Moments of a positive wave function for a sextic potential in two dimensions

(a) A particle in two dimensions has H = −∇² + V with V = r⁶ + 4r⁴ + 6r² (ħ²/2m = 1). E₀ is its lowest energy. Enclose E₀ by the method of Handy and Bessis, with no trial state.
(b) As in (a), with V = 4r⁶ + 8r⁴ + 6r².

Bounds are rounded outwards (lower ones down, upper ones up). Gaps and percentages come from the rounded numbers as printed.

(a) The ground state has no node, so work among radial states. Here ∇²ψ = ψ″ + ψ′/r, with weight r.

The lowest eigenfunction ψ is positive, so μₙ = (r²ⁿ e^(−r⁴/4 − r²), ψ) are moments of a positive measure; set μ₀ = 1. Moving H onto the test function gives Eμₙ = (H(r²ⁿ e^(−r⁴/4 − r²)), ψ), which fixes each next moment.

Eμ₀ = 4μ₀ + 6μ₁ gives μ₁ = (E − 4)/6. Now μ₁ ≥ 0, that is E ≥ 4.

Eμ₁ = −4μ₀ + 12μ₁ + 10μ₂ gives μ₂ = (E² − 16E + 72)/60. By Cauchy–Schwarz, μ₀μ₂ − μ₁² ≥ 0, that is −E² − 4E + 68 ≥ 0. Its real zeros are near −10.5 and 6.4853. It is negative for E ≥ 6.49, so E₀ < 6.49.

Eμ₂ = −16μ₁ + 20μ₂ + 14μ₃ gives μ₃ = (E³ − 36E² + 552E − 2080)/840. By Cauchy–Schwarz, μ₁μ₃ − μ₂² ≥ 0, that is −E⁴ + 12E³ + 340E² − 2656E + 2656 ≥ 0. Its real zeros are near −17.2, 1.19, 5.8584 and 22.2. It is negative on [4, 5.85], so E₀ > 5.85.

Eμ₃ = −36μ₂ + 28μ₃ + 18μ₄ gives μ₄ = (E⁴ − 64E³ + 2064E² − 25600E + 94528)/15120. By Cauchy–Schwarz, μ₂μ₄ − μ₃² ≥ 0, that is −E⁶ + 44E⁵ + 260E⁴ − 23744E³ + 239488E² − 1411328E + 4352256 ≥ 0. Its real zeros are near −24.8, 6.01501, 19.9 and 38.2. It is negative on [6.016, 6.49], so E₀ < 6.016.

So 5.850 ≤ E₀ ≤ 6.016, a gap of 2.8% of the zero-point energy. Numerically (uncertified) E₀ ≈ 5.9752. On the same scale the lower bounds 4.000 and 5.850 miss it by 33% and 2.1%, and the upper bounds 6.490 and 6.016 by 8.6% and 0.68%.

(b) The lowest eigenfunction ψ is positive, so μₙ = (r²ⁿ e^(−r⁴/2 − r²), ψ) are moments of a positive measure; set μ₀ = 1. Moving H onto the test function gives Eμₙ = (H(r²ⁿ e^(−r⁴/2 − r²)), ψ), which fixes each next moment.

Eμ₀ = 4μ₀ + 10μ₁ gives μ₁ = (E − 4)/10. Now μ₁ ≥ 0, that is E ≥ 4.

Eμ₁ = −4μ₀ + 12μ₁ + 18μ₂ gives μ₂ = (E² − 16E + 88)/180. By Cauchy–Schwarz, μ₀μ₂ − μ₁² ≥ 0, that is −E² − 2E + 74 ≥ 0. Its real zeros are near −9.66 and 7.6603. It is negative for E ≥ 7.67, so E₀ < 7.67.

Eμ₂ = −16μ₁ + 20μ₂ + 26μ₃ gives μ₃ = (E³ − 36E² + 696E − 2912)/4680. By Cauchy–Schwarz, μ₁μ₃ − μ₂² ≥ 0, that is −E⁴ + 14E³ + 486E² − 3664E + 1040 ≥ 0. Its real zeros are near −19.9, 0.296, 6.5544 and 27.0. It is negative on [4, 6.55], so E₀ > 6.55.

So 6.55 ≤ E₀ ≤ 7.67, a gap of 16% of the zero-point energy. Numerically (uncertified) E₀ ≈ 6.788. On the same scale the lower bounds 4.00 and 6.55 miss it by 41% and 3.5%, and the upper by 13%.